Zero-point energy of ³⁹K¹³⁰Te from local energies

The ²Π state of ³⁹K¹³⁰Te, not rotating and with electron spin ignored, is modelled in cm⁻¹ on the whole line by

H = −0.5512 d²/dx² + V, V = 12640y² + 100y³ + 1000y⁴, y = 1 − e⁻ˣ < 1.

Here x = 0.99(r − 3.215) for a bond length r in Å, and the reduced mass 29.974 u gives the kinetic coefficient K = 0.5512. V was fitted to CCSD(T)/def2-TZVPP energies from 2.90 to 3.64 Å (rms error 0.6 cm⁻¹ about its unrounded minimum) and made to keep a single well outside that range; the rounded numbers define H.

Enclose the lowest eigenvalue E₀, and test the spectroscopic formulas for ³⁹K¹³⁰Te against it. All claims are about this model, not about experiment.

Bounds, including any figure marked "at least", are rounded outwards (lower ones down, upper ones up). Slacks and percentages come from the printed numbers.

Expanding, V = 12640(x² − 0.9921x³ + 0.6506x⁴ + …). Perturbation theory then gives levels Y₀₀ + ωₑ(v + ½) − ωₑxₑ(v + ½)², with ωₑ = 2√(0.5512·12640) = 166.9391266, ωₑxₑ = 0.4793122 and Dunham's constant Y₀₀ = 0.0158002.

A Morse curve D(y − η)² has levels (2v + 1)√(KD)(1 − η) − K(v + ½)². With D = 12644.4 and η = −1.4×10⁻⁵, V minus that curve is about −2.478×10⁻⁶ − 0.354y − 4.4y² + 100y³ + 1000y⁴, which is at least −0.013 (lowest at y = 0.039). So

E₀ ≥ √(0.5512·12644.4)·1.000014 − 0.5512/4 − 0.013 ≥ 83.334.

For A = d/dx + W(y), H = K A†A + U with U = V − KW² + K(1 − y)dW/dy, so E₀ ≥ min U. A linear W repeats the Morse comparison. A term wy² in W would cancel the 100y³ at w ≈ 0.599, and keeps U bounded below for |w| < √(1000/0.5512) = 42.6. Take

W = −0.49605 + 151.47y + 0.6y²,
U ≈ 83.3546 + 0.001867y − 6.604y² − 0.1883y³ + 999.8y⁴.

U has minima 83.3437 at y = −0.057 and 83.3438 at y = 0.057, so E₀ ≥ 83.343. That removes 29% of the Morse bound's slack. It is still 0.022 under the best upper bound below, 83.3654368. In an uncertified grid solution the discarded K⟨A†A⟩ accounts for 1.6×10⁻⁵ cm⁻¹, and the rest is the mean of U above the bound.

From above, take φ = exp(−151x − 151.5e⁻ˣ). Integrating by parts, 303⟨yⁿ⁺¹⟩ = (1 − n)⟨yⁿ⟩ + n⟨yⁿ⁻¹⟩, so ⟨y⟩ = 0.003300, ⟨y²⟩ = 0.00330033003, ⟨y³⟩ = 1.0892×10⁻⁵ and ⟨y⁴⟩ = 3.26046×10⁻⁵. The kinetic energy is 0.5512·151/2, and

E₀ ≤ ⟨H⟩ ≈ 41.6156000 + 41.7161716 + 0.0010892 + 0.0326046, at most 83.365466.

The local energy Hφ/φ ≈ 83.369 − 11.28y² + 100y³ + 1000y⁴ has variance σ² = 0.0079912. Also V ≥ 12660y² − 0.3, which puts E₁ above 249. Temple's inequality, E₀ ≥ ⟨H⟩ − σ²/(E₁ − ⟨H⟩), then lowers ⟨H⟩ by 0.0079912/(249 − 83.365466) ≈ 0.0000482, to E₀ ≥ 83.365417.

Now multiply φ by a polynomial F(y). Any positive ψ gives Barta's bound E₀ ≥ min Hψ/ψ, which is the factorization with W = −ψ′/ψ; a linear program chooses F for it. Temple's bound uses the F of lowest energy (Ritz's). Each slack is the distance below 83.3654368, relative to the anharmonic shift |E₀ − ωₑ/2| = 0.104.

degree ≤ | Barta | slack | Temple | slack | Ritz (upper) | time
0 | 83.24 | 121% | 83.365417 | 0.019% | 83.365466 | 100 ms
2 | 83.335 | 29% | 83.365418 | 0.018% | 83.3654447 | 300 ms
4 | 83.341 | 23% | 83.3654365 | 0.00029% | 83.3654369 | 400 ms
6 | 83.36477 | 0.64% | 83.3654367 | 9.6×10⁻⁵% | 83.3654368 | 700 ms
8 | 83.365423 | 0.013% | 83.3654367 | 9.6×10⁻⁵% | 83.3654368 | 1.7 s

Barta's certificate for degree ≤ 6 is F = 1 − 0.003682y + 0.00381y² − 0.1847y³ − 1.644y⁴ − 1.129y⁵ + 1.96y⁶. Its local energy dips to 83.364784 at y = −0.112, 83.364783 at y = −0.008 and 83.364780 at y = 0.087, while φ has an rms width of 0.057 in y. Sturm's theorem shows that neither F nor (H − 83.36477)(Fφ)/φ has a root with y ≤ 1.

Barta's bound passes Temple's for φ alone at degree 8. For ³⁹K¹³⁰Te the best enclosure is 83.3654367 ≤ E₀ ≤ 83.3654368 cm⁻¹. Hence ωₑ/2 = 83.470 is too high by at least 0.10, ωₑ/2 − ωₑxₑ/4 = 83.3497 is too low by at least 0.015 and ωₑ/2 − ωₑxₑ/4 + Y₀₀ = 83.3655355 is too high by at least 9.8×10⁻⁵.

Gaps and ratios use the printed bounds unless stated. Intermediate decimals and uncertified values are each rounded from full precision. The final lower bound is the table's at degree 6, and the worked certificates are lower rungs.